Handy–Bessis bounds for the potential x⁴ − x³ − 3x on x > 0

A particle is held in x > 0 by a hard wall, where ψ = 0. It has H = ½p² + V, with V = x⁴ − x³ − 3x and ħ = m = 1. Bound the lowest level, E₀.

Bounds, including derived ones, are rounded outwards (lower ones down, upper ones up). Widths and widening factors come from the printed numbers.

The lowest state has no node, so μₜ = ∫xᵗψ dx are the moments of a positive measure. For a test function h, (H − E)h = R with
  R = −0.5h″ + (x⁴ − x³ − 3x − E)h.
At E = E₀, ∫Rψ dx = −σh(0), where σ = 0.5|ψ′| at x = 0. Taking h = xᵗ gives
  μₜ₊₄ − μₜ₊₃ − 3μₜ₊₁ − Eμₜ − 0.5t(t − 1)μₜ₋₂ + σδₜ₀ = 0
With μ₀ = 1, in terms of E, μ₁, μ₂, μ₃ and μ₄,
  σ = E + 3μ₁ + μ₃ − μ₄
  μ₅ = Eμ₁ + 3μ₂ + μ₄
  μ₆ = 1 + Eμ₁ + 3μ₂ + Eμ₂ + 3μ₃ + μ₄
  μ₇ = 1 + 3μ₁ + Eμ₁ + 3μ₂ + Eμ₂ + 3μ₃ + Eμ₃ + 4μ₄

Their Hankel matrix must be positive, also when weighted by x. For instance,
  μ₃μ₅ − μ₄² = Eμ₁μ₃ + 3μ₂μ₃ + μ₃μ₄ − μ₄² ≥ 0
  μ₄μ₆ − μ₅² = μ₄ − E²μ₁² − 6Eμ₁μ₂ − Eμ₁μ₄ − 9μ₂² − 3μ₂μ₄ + Eμ₂μ₄ + 3μ₃μ₄ ≥ 0
Where that fails, some h has R > 0 and is not negative at a wall, which the integral above forbids at E₀. At E = −2.6,
  h = x⁴ − 20x² + 35x + 0.4
  h″ = 12x² − 40
  R = x⁸ − x⁷ − 20x⁶ + 52x⁵ − 32x⁴ + 59.6x³ − 163x² + 89.8x + 21.04
R is positive for x > 0, with minimum 0.27 at x ≈ 1.30. As h > 0 too, the local energy E + R/h exceeds E, and E₀ > −2.6 (Barta).
At E = −1.2,
  h = x⁶ − 7x⁵ + 16x⁴ − 11x³ − 1.8x² − 0.77x + 0.02
  h″ = 30x⁴ − 140x³ + 192x² − 66x − 3.6
  R = x¹⁰ − 8x⁹ + 23x⁸ − 30x⁷ + 31.4x⁶ − 55.37x⁵ + 37.99x⁴ + 62.18x³ − 95.85x² + 32.016x + 1.824
R is positive for x > 0, with minimum 0.046 at x ≈ 0.891. Here h(0) = 0.02, and h changes sign at x ≈ 0.0244 and 2.23. Kept only where h < 0, so that hR < 0, the test function is a trial state of energy below E, so E₀ < −1.2.
The table has the best bounds found as more moments are used, each with an exactly checked h. Diagonalization guides the search for E. The interval's width is relative to the first excitation energy, E₁ − E₀ ≈ 3.64.

moments up to | matrix size | E₀ | width | seconds
x⁴ | 3 | ≥ −3.3 | — | 0.02
x⁶ | 4 | ≥ −3.3 | — | 0.03
x⁸ | 5 | ≥ −2.4 | — | 0.03
x¹⁰ | 6 | [−2.03, −1.29] | 0.20 | 0.04
x¹² | 7 | [−1.67, −1.37] | 0.082 | 0.05
x¹⁴ | 8 | [−1.65, −1.575] | 0.021 | 0.08
x¹⁶ | 9 | [−1.5989, −1.580] | 0.0052 | 0.1
x²⁰ | 11 | [−1.59452, −1.5935] | 2.8×10⁻⁴ | 0.1
x²⁴ | 13 | [−1.594299, −1.594248] | 1.4×10⁻⁵ | 0.2
x²⁸ | 15 | [−1.59428875, −1.5942864] | 6.5×10⁻⁷ | 0.3
x³² | 17 | [−1.59428833, −1.59428822] | 3.0×10⁻⁸ | 0.4

With moments up to x¹²: leaving out the matrix weighted by x widens the interval to [−2.04, −1.32], by a factor of 2.4. Any positive factor may multiply both the measure and the test function, which changes the recursion. With moments up to x¹², and factors scaled to the diagonalized state's size:

factor | E₀ | width
exp(−0.5x) | [−1.74, −1.48] | 0.071
exp(−1.3x) | [−1.80, −1.52] | 0.077
exp(−3x) | [−1.68, −1.26] | 0.12
exp(−0.2x²) | [−1.70, −1.53] | 0.047
exp(−0.5x²) | [−1.66, −1.567] | 0.026
exp(−1.3x²) | [−1.65, −1.587] | 0.017

With the factor exp(−1.3x²),
  R = −0.5h″ + 2.6xh′ + (x⁴ − x³ − 3.38x² − 3x + 1.3 − E)h
  μₜ₊₄ − μₜ₊₃ − 3.38μₜ₊₂ − 3μₜ₊₁ + [1.3(2t + 1) − E]μₜ − 0.5t(t − 1)μₜ₋₂ + σδₜ₀ = 0
At E = −1.67,
  h = x⁸ − 10x⁷ + 30x⁶ − 20x⁴ + 58x³ − 13.6x² + 20.5x + 0.05
  h′ = 8x⁷ − 70x⁶ + 180x⁵ − 80x³ + 174x² − 27.2x + 20.5
  h″ = 56x⁶ − 420x⁵ + 900x⁴ − 240x² + 348x − 27.2
  R = x¹² − 11x¹¹ + 36.62x¹⁰ + 0.8x⁹ − 67.63x⁸ − 223.7x⁷ + 525.1x⁶ + 108.06x⁵ − 865.882x⁴ + 596.12x³ − 52.781x² − 59.965x + 13.7485
R is positive for x > 0, with minimum 0.15 at x ≈ 0.388. Also h > 0, so E₀ > −1.67.
At E = −1.584,
  h = x⁸ − 4x⁷ + 5.7x⁶ − 5.8x⁵ + 1.5x⁴ − 2.6x³ − 0.28x² − 1.578x + 0.001
  h′ = 8x⁷ − 28x⁶ + 34.2x⁵ − 29x⁴ + 6x³ − 7.8x² − 0.56x − 1.578
  h″ = 56x⁶ − 168x⁵ + 171x⁴ − 116x³ + 18x² − 15.6x − 0.56
  R = x¹² − 5x¹¹ + 6.32x¹⁰ − 0.98x⁹ + 23.718x⁸ − 85.932x⁷ + 92.0088x⁶ − 5.1372x⁵ − 55.2486x⁴ + 36.39424x³ − 6.5329x² − 0.856752x + 0.282884
R is positive for x > 0, with minimum 6.9×10⁻⁴ at x ≈ 0.784. Here h(0) = 0.001, and h changes sign at x ≈ 6.34×10⁻⁴ and 2.65, so E₀ < −1.584.

moments up to | E₀ with this factor | width | seconds
x⁴ | ≥ −10.5 | — | 0.03
x⁶ | ≥ −4.7 | — | 0.04
x⁸ | [−2.05, 0.1] | 0.59 | 0.05
x¹⁰ | [−1.68, −1.35] | 0.091 | 0.06
x¹² | [−1.65, −1.587] | 0.017 | 0.07
x¹⁴ | [−1.5974, −1.587] | 0.0029 | 0.08
x¹⁶ | [−1.59473, −1.5932] | 4.2×10⁻⁴ | 0.1
x²⁰ | [−1.594295, −1.594258] | 1.0×10⁻⁵ | 0.2
x²⁴ | [−1.5942889, −1.59428810] | 2.2×10⁻⁷ | 0.2

Together, these bounds put E₀ in [−1.59428833, −1.59428822].

Let E* be the lowest level for V = x⁴ − 0.5x³ − 3x. With test functions exp(−1.3x²) h,
  R = −0.5h″ + 2.6xh′ + (x⁴ − 0.5x³ − 3.38x² − 3x + 1.3 − E)h
  μₜ₊₄ − 0.5μₜ₊₃ − 3.38μₜ₊₂ − 3μₜ₊₁ + [1.3(2t + 1) − E]μₜ − 0.5t(t − 1)μₜ₋₂ + σδₜ₀ = 0
  σ = −1.3 + E + 3μ₁ + 3.38μ₂ + 0.5μ₃ − μ₄
  μ₅ = −3.9μ₁ + Eμ₁ + 3μ₂ + 3.38μ₃ + 0.5μ₄
  μ₆ = 1 − 1.95μ₁ + 0.5Eμ₁ − 5μ₂ + Eμ₂ + 4.69μ₃ + 3.63μ₄
At E = −1,
  h = x⁴ + x³ − 0.3x² + 1.25x + 0.02
  h′ = 4x³ + 3x² − 0.6x + 1.25
  h″ = 12x² + 6x − 0.6
  R = x⁸ + 0.5x⁷ − 4.18x⁶ − 4.98x⁵ + 10.109x⁴ + 6.765x³ − 12.0676x² + 3.065x + 0.346
R is positive for x > 0, with minimum 0.059 at x ≈ 0.616. Also h > 0, so E* > −1.
At E = −0.68,
  h = x⁶ − 3.3x⁵ + 2.8x⁴ − 2.5x³ − 0.1x² − 0.96x + 0.003
  h′ = 6x⁵ − 16.5x⁴ + 11.2x³ − 7.5x² − 0.2x − 0.96
  h″ = 30x⁴ − 66x³ + 33.6x² − 15x − 0.2
  R = x¹⁰ − 3.8x⁹ + 1.07x⁸ + 4.254x⁷ + 19.166x⁶ − 50.294x⁵ + 27.985x⁴ + 12.0933x³ − 14.64814x² + 3.0942x + 0.10594
R is positive for x > 0, with minimum 0.0071 at x ≈ 0.536. Here h(0) = 0.003, and h changes sign at x ≈ 0.00312 and 2.62, so E* < −0.68.
Moments up to x²⁴ put E* in [−0.77176369, −0.77176341], and E* − E₀ in [0.82252453, 0.82252492].